Adsorbed layer on the two-sublattice honeycomb lattice, with a hard core, V₄ and ε_A

The infinite two-sublattice honeycomb lattice consists of the integer points (x, y) with x − y ≡ 1 (type A) or 2 (type B) mod 3, with metric R² = x² + xy + y². Each site has an occupation n = 0 or 1, and H = Σ V nᵢnⱼ, counting each pair once, with couplings labelled by symmetry class. No two particles may form a pair of class 1, 2 or 2′. A particle also costs ε_A on type A. The particles model adatoms on the fcc (A) and hcp (B) hollows of a (111) face, ignoring any lower symmetry of the substrate.

class | R² | example | pairs per site
1 | 1 | (1,0) to (0,1), A–B | 3/2
2 | 3 | (1,0) to (0,2), A–A | 3/2
2′ | 3 | (2,0) to (0,1), B–B | 3/2
4 | 7 | (−2,0) to (0,1), A–B | 3

Bound the least energy per site E₀ at each coverage θ from 0 to close packing, for (V₄, ε_A) = (−1, 1).

With spatial averages θ = ⟨n⟩ and P = ⟨nᵢnⱼ⟩, the energy per site is E = 3V₄P₄ + (1/2)ε_A θ_A. An inequality that holds in every state of a small cluster can be averaged over all the cluster's symmetry images. That makes it a linear constraint on these moments in any configuration, periodic or not. Below, a, b, c, … are the values on a cluster's sites, in order, and brackets give the classes of their pairs. Coexisting domains of two structures attain the chord between their points (θ, E). Kanamori's method proves a chord to be E₀ by writing E minus the chord as a sum of nonnegative terms. Overall θ = (θ_A + θ_B)/2.

For (−1, 1), E = (1/2)θ_A − 3P₄. A search of periodic cells suggests these structures, with moments (θ_A, θ_B, P₄):
I: the empty lattice; (0, 0, 0); θ = 0, E = 0
II: particles only where 4x − y ≡ 1, 8 mod 18 (12-site cell); (1/6, 1/6, 1/12); θ = 1/6, E = −1/6
III: particles only where 4x − y ≡ 1, 11 mod 12 (8-site cell); (1/4, 1/4, 1/12); θ = 1/4, E = −1/8

On the triangle a (1,0), b (3,1), c (0,2) [types ABA; ac excluded; ab, bc in class 4], the integer N = a−b+c has ⟨N⟩ = 2θ_A − θ_B and ⟨N²⟩ = 2θ_A + θ_B − 4P₄, so N(N−1) ≥ 0 gives L₁ = θ_B − 2P₄ ≥ 0.
On the triangle a (2,0), b (0,1), c (1,3) [types BBA; ab excluded; ac, bc in 4], (a+b−c)(a+b−c−1) ≥ 0 gives L₂ = θ_A − 2P₄ ≥ 0.
Chord I–II is exact, as E + θ = (1/2)L₁ + L₂ ≥ 0.
On a (2,−3), b (0,−2), c (2,−2), d (3,−2), e (0,−1), f (1,−1), g (3,−1), k (4,−1), l (−1,0), m (1,0), o (2,0), p (−1,1), r (0,1), s (2,1), t (3,1), u (−2,2), v (0,2), w (1,2), β (−1,3) [types BBABABABBABABABBABB], add these lines, whose means follow the arrows:
  6m → 6θ_A
  a + b + k + t + u + β − 4(d + l + w) → −6θ_B
  −3(ag + am + bm + bp + ck + eu + km + mt + mu + mβ + sβ + tv) − 6(cr + eo + fs + fv + gr + op) → −72P₄
  2(al + bd + dt + kw + lβ + uw) − (ao + br + fk + fu + oβ + rt) − 2(dr + fw + lo) → 0, in a further class 5′, with R² = 9
  2(ar + bo + dl + dw + ft + fβ + kr + lw + ou) − 6(ak + bu + tβ) → 0, in a further class 6′, with R² = 12
Over 675 allowed states the least sum is −6, so L₃ = 1 + θ_A − θ_B − 12P₄ ≥ 0.
Chord II–III is exact, as E − ((1/2)θ − 1/4) = (1/4)L₃ ≥ 0.
On the centred triangle a (1,0), b (−1,1), c (0,1), d (0,2) [types AABA; all pairs excluded], only one particle fits, so L₄ = 1 − 3θ_A − θ_B ≥ 0.
On the centred triangle a (1,−1), b (1,0), c (2,0), d (0,1) [types BABB; all pairs excluded], only one particle fits, so L₅ = 1 − θ_A − 3θ_B ≥ 0.
Also 1/4 − θ = (1/8)L₄ + (1/8)L₅, so III is close-packed.

So at chemical potential μ the ground state has θ = 1/6 for −1 < μ < 1/2. A linear program at fixed θ also bounds E₀, starting from the range that the one-site moments leave each term alone (Fréchet's inequalities). The table gives its bound at the θ of II and III as larger clusters are admitted, and the worst gap there, relative to |E| = 1/6 of II.

θ | 1/6 | 1/4 | gap
each term alone (Fréchet) | −5/12 | −5/8 | 300%
plus L on ≤ 3 sites | −1/6 | −1/4 | 75%
plus L on ≤ 4 sites | −1/6 | −1/4 | 75%
plus L on ≤ 19 sites | −1/6 | −1/8 | 0

The searches whose results were kept took 0.3 s, with candidate clusters and inequalities already listed.